Beyond T2 with three-electron density matrices: the pyrrolide ion (C₄H₄N⁻) with C1–H1 and C2–H2 at 2.2 Å, (8e, 8o)

The model geometry is planar C2v, with these bond lengths in Å: C1–C2 1.40; C1–C4, C2–C3 1.38; C3–N, C4–N 1.35; C1–H1, C2–H2 1.09; C3–H3, C4–H4 1.09. Angles: C4–C1–C2 105°, H1–C1–C2 127°, H4–C4–C1 128°. From there C1–H1 and C2–H2 are set to 2.2 Å, the pieces moving rigidly. H is the Coulomb Hamiltonian of 8 electrons in the 8 natural orbitals of a ¹A₁ CASSCF/6-31G solution, with 14 inner orbitals (7 a₁, 1 a₂, 1 b₁, 5 b₂) kept full. This finite model is defined by its integrals in double precision, and its lower bounds say nothing about the continuum.

Orbitals (C2v labels; main atomic weights):
1 (a₁): σ(C1–C2); C1/C2 2p 68%, C1/C2 2s 29%
2 (b₁): π(C1–C2); C1/C2 2p 89%, N 2p 9%
3 (a₁): σ(C1–H1, C2–H2); H1/H2 1s 49%, C1/C2 2p 41%
4 (b₂): σ(C1–H1, C2–H2); H1/H2 1s 61%, C1/C2 2p 28%
5 (a₁): σ*(C1–H1, C2–H2); H1/H2 1s 50%, C1/C2 2p 37%
6 (b₂): σ*(C1–H1, C2–H2); C1/C2 2p 41%, H1/H2 1s 38%
7 (a₂): π*(C–C); C1/C2 2p 73%, C3/C4 2p 23%
8 (b₂): σ*(C1–C2); C1/C2 2p 68%, C1/C2 2s 29%

The determinant Φ with occupations |22220000⟩ lies at −207.7194 hartree. E is H's lowest singlet eigenvalue, in millihartree (mEh) from there, and −E will be called the correlation energy. How much of the gap that the two-electron conditions leave do the four three-electron conditions close, and which of them matter?

Energy bounds are rounded outwards (lower ones down, upper ones up). The gaps and percentages that follow come from the printed numbers, except the last sentence's shares, which are rounded to add up to 100%.

⟨H⟩ is linear in the one- and two-electron density matrices (the moments), so its minimum under conditions that every state obeys is a lower bound, here certified in interval arithmetic. The minimizing moments are called the optimum. With annihilators a, occupations n = a†a and their total N, ⟨B†B⟩ ≥ 0 for any linear combination B of monomials aa (D), a†a† (Q) or a†a (G). For aaa (T1) or a†aa (T2), the three-electron terms cancel in ⟨B†B + BB†⟩ ≥ 0. The moments are spin-invariant, and obey the sum rules ⟨X(N − 8)⟩ = ⟨XS_z⟩ = 0 for X = 1 or a†a.

Full CI (480 ¹A₁ functions) gives a state Ψ with the leading weights |22220000⟩ 0.715, |22111100⟩ 0.112, |22202000⟩ 0.045, |22022000⟩ 0.029, |22200200⟩ 0.023, |22020200⟩ 0.018. Ψ proves E ≤ −194.3097 and is numerically exact, so a lower bound's gap to that is its own slack. With two-electron moments alone:
conditions | E ≥ | gap | gap over −E | seconds
DQG | −208.59 | 14.2803 | 7.3% | 0.3
DQG+T1 | −200.54 | 6.2303 | 3.2% | 0.7
DQG+T1+T2 | −195.196 | 0.8863 | 0.46% | 3.5

T1 and T2 each ask only that a sum of two squares be positive. With three-electron moments as further unknowns, each square can be held positive alone: ⟨B†B⟩ ≥ 0 for B of type aaa (D3) and a†a†a† (Q3), which add up to T1, and a†aa (E3) and a†a†a (F3), which add up to T2. The sum rules, now also with X = a†a†aa, tie the 56 electron triples to the 28 pairs. The unknowns grow from 334 to 4,418, and the new conditions are matrices of these sizes, by spatial symmetry.
operators | a₁ | a₂ | b₁ | b₂
D3, Q3, spin 1/2 | 47 | 37 | 37 | 47
D3, Q3, spin 3/2 | 13 | 15 | 15 | 13
E3, F3, spin 1/2 | 144 | 112 | 112 | 144
E3, F3, spin 3/2 | 60 | 52 | 52 | 60

Each line below adds some of them to DQG+T1+T2. An eigenvalue is the least value of a condition's mean square over B with coefficients of norm 1, and the last column has those below −10⁻⁵ of the conditions left out, at the optimum found. That optimum is uncertified. Its three-electron moments do not enter ⟨H⟩ and need not be unique, so one violated inequality can sometimes be mended at no cost, even where the whole condition cannot.
added | E ≥ | gap over −E | share of the DQG+T1+T2 gap closed | seconds | eigenvalues
D3 and Q3 | −195.195 | 0.46% | 0.1% | 80 | E3 −0.0073, F3 −0.0080
E3 | −194.722 | 0.21% | 53% | 81 | D3 −0.00005, Q3 −0.0016, F3 −0.0018
F3 | −194.683 | 0.19% | 58% | 73 | D3 −0.0017, Q3 −0.00007, E3 −0.0022
E3 and F3 | −194.4511 | 0.073% | 84% | 89 | D3 −0.00005, Q3 −0.00005
all four | −194.4465 | 0.070% | 85% | 89 | –

With D3 and Q3, the optimum violates F3, for example on orbitals 2 [π(C1–C2)], 4 [σ(C1–H1, C2–H2)], 5, 6 [σ*(C1–H1, C2–H2)] and 7 [π*(C–C)]. Take B₁ = a†₆↑a†₇↑a₄↑, B₂ = a†₂↓a†₅↑a₆↓ and B₃ = a†₂↓a†₆↑a₅↓.
rounded mean of | Ψ | optimum
B₁†B₁ = n₄↑(1−n₆↑)(1−n₇↑) = n₄↑ − n₄↑n₆↑ − n₄↑n₇↑ + n₄↑n₆↑n₇↑ | 0.7855 | 0.7830
B₂†B₂ = (1−n₂↓)(1−n₅↑)n₆↓ | 0.0025 | 0.0019
B₃†B₃ = (1−n₂↓)n₅↓(1−n₆↑) | 0.0024 | 0.0016
B₁†B₂ = a†₄↑a₇↑a₆↑a†₂↓a†₅↑a₆↓ = a†₂↓a†₄↑a†₅↑a₇↑a₆↓a₆↑ | 0.0012 | 0.0009
B₁†B₃ = −(1−n₆↑)a†₂↓a†₄↑a₇↑a₅↓ | 0.0294 | 0.0305
B₂†B₃ = −(1−n₂↓)a†₆↑a†₆↓a₅↓a₅↑ | −0.0010 | −0.0020
For B = B₁ − 11B₂ − 15B₃, the last column gives ⟨B†B⟩ = 0.7830 + 121×0.0019 + 225×0.0016 − 22×0.0009 − 30×0.0305 − 330×0.0020 = −0.2219, against 0.3896 in Ψ. T2 lets this pass, because the optimum's ⟨BB†⟩ is about 2.5, which makes up for it. Imposing this 3×3 block alone gains next to nothing.

With E3, the optimum violates F3, for example on orbitals 1 [σ(C1–C2)], 2 [π(C1–C2)], 3, 4 [σ(C1–H1, C2–H2)] and 5, 6 [σ*(C1–H1, C2–H2)]. Take B₁ = a†₃↑a†₆↑a₂↓, B₂ = a†₄↑a†₅↑a₂↓, B₃ = a†₃↑a†₄↑a₂↓ and B₄ = a†₁↑a†₂↑a₆↓.
rounded mean of | Ψ | optimum
B₁†B₁ = n₂↓(1−n₃↑)(1−n₆↑) = n₂↓ − n₂↓n₃↑ − n₂↓n₆↑ + n₂↓n₃↑n₆↑ | 0.06159 | 0.06172
B₂†B₂ = n₂↓(1−n₄↑)(1−n₅↑) | 0.05563 | 0.05565
B₃†B₃ = n₂↓(1−n₃↑)(1−n₄↑) | 0.01799 | 0.01852
B₄†B₄ = (1−n₁↑)(1−n₂↑)n₆↓ | 0.00028 | 0.00041
B₁†B₂ = n₂↓a†₄↑a†₅↑a₆↑a₃↑ | −0.05728 | −0.05731
B₁†B₃ = −n₂↓(1−n₃↑)a†₄↑a₆↑ | −0.00273 | −0.00293
B₁†B₄ = a†₂↓a₆↑a₃↑a†₁↑a†₂↑a₆↓ = a†₁↑a†₂↑a†₂↓a₆↓a₆↑a₃↑ | 0.00000 | −0.00089
B₂†B₃ = n₂↓(1−n₄↑)a†₃↑a₅↑ | −0.00133 | −0.00134
B₂†B₄ = a†₂↓a₅↑a₄↑a†₁↑a†₂↑a₆↓ = a†₁↑a†₂↑a†₂↓a₆↓a₅↑a₄↑ | 0.00000 | −0.00004
B₃†B₄ = a†₂↓a₄↑a₃↑a†₁↑a†₂↑a₆↓ = a†₁↑a†₂↑a†₂↓a₆↓a₄↑a₃↑ | 0.00000 | −0.00053
For B = 3B₁ + 3B₂ + B₃ + 5B₄, the last column gives ⟨B†B⟩ = 9×0.06172 + 9×0.05565 + 0.01852 + 25×0.00041 − 18×0.05731 − 6×0.00293 − 30×0.00089 − 6×0.00134 − 30×0.00004 − 10×0.00053 = −0.00530, against 0.02457 in Ψ. T2 lets this pass, because the optimum's ⟨BB†⟩ is about 21, which makes up for it. Imposing this 4×4 block alone gains next to nothing.

With F3, the optimum violates E3, for example on orbitals 2 [π(C1–C2)], 7 [π*(C–C)] and 8 [σ*(C1–C2)]. Take B₁ = a†₂↓a₈↑a₂↑ and B₂ = a†₇↓a₈↑a₇↑.
rounded mean of | Ψ | optimum
B₁†B₁ = n₂↑(1−n₂↓)n₈↑ = n₂↑n₈↑ − n₂↑n₂↓n₈↑ | 0.002733 | 0.002744
B₂†B₂ = n₇↑(1−n₇↓)n₈↑ | 0.001175 | 0.001065
B₁†B₂ = n₈↑a†₂↑a†₇↓a₇↑a₂↓ | −0.001732 | −0.001739
In the last column the cross term's size exceeds the Cauchy–Schwarz limit √(0.002744×0.001065) = 0.001709. For B = 2B₁ + 3B₂, ⟨B†B⟩ = 4×0.002744 + 9×0.001065 − 12×0.001739 = −0.000307, against 0.000723 in Ψ. T2 lets this pass, because the optimum's ⟨BB†⟩ is about 0.062, which makes up for it. Imposing this 2×2 block alone gains next to nothing.

The optima can be compared with Ψ. In this selection, n with no arrow counts both spins, and S is an orbital's spin.
rounded mean of | Ψ | all four | DQG+T1+T2 | DQG
n₁ | 1.976 | 1.976 | 1.975 | 1.969
n₂ | 1.958 | 1.957 | 1.956 | 1.927
n₃ | 1.742 | 1.742 | 1.741 | 1.747
n₄ | 1.701 | 1.700 | 1.699 | 1.682
n₅ | 0.311 | 0.312 | 0.314 | 0.338
n₆ | 0.250 | 0.250 | 0.251 | 0.258
n₇ | 0.041 | 0.042 | 0.043 | 0.053
n₈ | 0.020 | 0.020 | 0.021 | 0.025
a†₅↑a†₅↓a₄↓a₄↑ | −0.205 | −0.204 | −0.204 | −0.232
a†₅↑a†₅↓a₃↓a₃↑ | −0.169 | −0.169 | −0.170 | −0.152
a†₆↑a†₆↓a₄↓a₄↑ | −0.155 | −0.156 | −0.156 | −0.154
S₃·S₄ | −0.085 | −0.085 | −0.085 | −0.091
S₅·S₆ | −0.085 | −0.085 | −0.085 | −0.084

So −194.4465 ≤ E ≤ −194.3097. The three-electron conditions divide the gap by about 0.8863/0.1368 = 6.5, for 25 times the run time. What is left is the sum of the certificate's squares in Ψ. In the one found, before rounding, F3 holds 50%, E3 holds 45%, Q3 holds 3% and the others 2%.